Four estimates tested against bounds for the quantum dimer model on a graph of twelve sites and 17 bonds

The bonds ⟨ij⟩ are 1–2, 1–3, 2–4, 2–5, 3–5, 3–6, 4–7, 5–7, 5–8, 6–8, 6–9, 7–10, 8–10, 8–11, 9–11, 10–12, 11–12. The states are the coverings of all sites by disjoint bonds. Each way of re-pairing two dimers has amplitude −t, and adds v to the energy of the covering that allows it. On which side of the lowest eigenvalue E₀ do the usual estimates from three moments of a state φ fall?
  (a) t = 3; v = 5; φ is built from a configuration of lowest energy
  (b) t = 1; v = −1; φ is built from a configuration of lowest energy
  (c) t = 1; v = 3; φ is spread over all configurations

Bounds are rounded outwards (lower ones down, upper ones up), while estimates and Ritz values are rounded to the nearest. Percentages come from the rounded numbers as printed.

(a) No off-diagonal element is positive, so by Perron–Frobenius some ground state is nonnegative and has every symmetry. Up to the site permutations (1 4)(3 7)(6 10)(9 12) and (1 12)(2 11)(3 10)(4 9)(5 8)(6 7), the amplitudes (with their weights) are ψ₁ on [1–2 3–5 4–7 6–8 9–11 10–12] (2), ψ₂ on [1–2 3–5 4–7 6–9 8–10 11–12] (2), ψ₃ on [1–2 3–5 4–7 6–9 8–11 10–12] (4), ψ₄ on [1–2 3–6 4–7 5–8 9–11 10–12] (2), ψ₅ on [1–3 2–5 4–7 6–9 8–11 10–12] (1). The weight w counts the configurations that share an amplitude. H is symmetric for the squared norm Σ wψ², and ⟨H⟩ = Σ wψ(Hψ)/Σ wψ². On the amplitudes, H acts as
  (Hψ)₁ = 15ψ₁ − 6ψ₃ − 3ψ₄
  (Hψ)₂ = 10ψ₂ − 6ψ₃
  (Hψ)₃ = −3ψ₁ − 3ψ₂ + 15ψ₃ − 3ψ₅
  (Hψ)₄ = −3ψ₁ + 5ψ₄
  (Hψ)₅ = −12ψ₃ + 20ψ₅

φ = (0, 0, 0, 1, 0) has Hφ = (−3, 0, 0, 5, 0) and H²φ = (−60, 0, 9, 34, 0). Its means of H, H² and H³ are 10/2, 68/2, 700/2, so its energy is η = 5, with variance σ² = 9 and third central moment κ = 90. In the span of φ and Hφ, the Ritz values are η + y ± √(y² + σ²) with y = κ/(2σ²), here 10 ± √(25 + 9) ≈ 4.169, 15.831, and φ's squared overlap with the lower state is p = [1 + y/√(y² + σ²)]/2 ≈ 0.929.

For any positive ψ, the lowest level is a weighted average of the entry-by-entry ratios Hψ/ψ, as the overlap of ψ with that nonnegative ground state shows. So the least ratio is a lower bound (Barta), while ⟨H⟩ is an upper bound. ψ = (17, 9, 9, 45, 7) gives Hψ = (66, 36, 36, 174, 32), with ratios of about 3.88, 4, 4, 3.87, 4.57. The least gives E₀ ≥ 58/15 ≥ 3.8666, and ⟨H⟩ = (2244 + 648 + 1296 + 15660 + 224)/(578 + 162 + 324 + 4050 + 49) ≤ 3.8877.

Hence 3.8666 ≤ E₀ ≤ 3.8877, a gap of 1.9% of the trial energy's depth below the best unsymmetrized configuration (at 5). Numerically (uncertified) E₀ ≈ 3.8863, so the lower bound has 93% of the slack.

Set against that enclosure, the estimates from φ (with the Ritz values and p unrounded) are
  Weinstein, η − σ: 2.000, below E₀
  Temple, η − σ²/(β − η) with the upper Ritz value for β: 4.169, above E₀
  Davidson, which multiplies the lower Ritz value's gain on η by 2 − p: 4.110, above E₀
  connected moments, η − σ⁴/κ: 4.100, above E₀
Temple's formula has returned the lower Ritz value, an upper bound: it needs a β that is at most the second level.

(b) Now
  (Hψ)₁ = −3ψ₁ − 2ψ₃ − ψ₄
  (Hψ)₂ = −2ψ₂ − 2ψ₃
  (Hψ)₃ = −ψ₁ − ψ₂ − 3ψ₃ − ψ₅
  (Hψ)₄ = −ψ₁ − ψ₄
  (Hψ)₅ = −4ψ₃ − 4ψ₅

φ = (0, 0, 0, 0, 1) has Hφ = (0, 0, −1, 0, −4) and H²φ = (2, 2, 7, 0, 20). Its means of H, H² and H³ are −4, 20, −108, so η = −4, with σ² = 4 and κ = 4. The Ritz values are −7/2 ± √(1/4 + 4) ≈ −5.562, −1.438, and p ≈ 0.621.

ψ = (14, 10, 20, 3, 38) gives Hψ = (−85, −60, −122, −17, −232), with ratios of about −6.07, −6, −6.1, −5.67, −6.11. The least gives E₀ ≥ −116/19 ≥ −6.1053, and ⟨H⟩ = (−2380 − 1200 − 9760 − 102 − 8816)/(392 + 200 + 1600 + 18 + 1444) ≤ −6.0914.

Hence −6.1053 ≤ E₀ ≤ −6.0914, a gap of 0.66% of the trial energy's depth below the best unsymmetrized configuration (at −4). Numerically E₀ ≈ −6.0918, so the lower bound has 97% of the slack.

Set against that enclosure, the estimates from φ (with the Ritz values and p unrounded) are
  Weinstein: −6.000, above E₀
  Temple: −5.562, above E₀
  Davidson: −6.153, below E₀
  connected moments: −8.000, below E₀
Weinstein's interval η ± σ always holds some level, but here not the lowest.

(c) Now
  (Hψ)₁ = 9ψ₁ − 2ψ₃ − ψ₄
  (Hψ)₂ = 6ψ₂ − 2ψ₃
  (Hψ)₃ = −ψ₁ − ψ₂ + 9ψ₃ − ψ₅
  (Hψ)₄ = −ψ₁ + 3ψ₄
  (Hψ)₅ = −4ψ₃ + 12ψ₅

φ = (1, 1, 1, 1, 1) has Hφ = (6, 4, 6, 2, 8) and H²φ = (40, 12, 36, 0, 72). Its means of H, H² and H³ are 56/11, 320/11, 2016/11, so η = 56/11, with σ² = 384/121 and κ = 3808/1331. The Ritz values are 133/24 ± √(14161/69696 + 384/121) ≈ 3.704, 7.379, and p ≈ 0.623.

ψ = (9, 2, 2, 51, 1) gives Hψ = (26, 8, 6, 144, 4), with ratios of about 2.89, 4, 3, 2.82, 4. The least gives E₀ ≥ 48/17 ≥ 2.8235, and ⟨H⟩ = (468 + 32 + 48 + 14688 + 4)/(162 + 8 + 16 + 5202 + 1) ≤ 2.8280.

Hence 2.8235 ≤ E₀ ≤ 2.8280, a gap of 2.6% of the trial energy's depth below the best unsymmetrized configuration (at 3). Numerically E₀ ≈ 2.82703, so the lower bound has 78% of the slack.

Set against that enclosure, the estimates from φ (with the Ritz values and p unrounded) are
  Weinstein: 3.309, above E₀
  Temple: 3.704, above E₀
  Davidson: 3.181, above E₀
  connected moments: 1.571, below E₀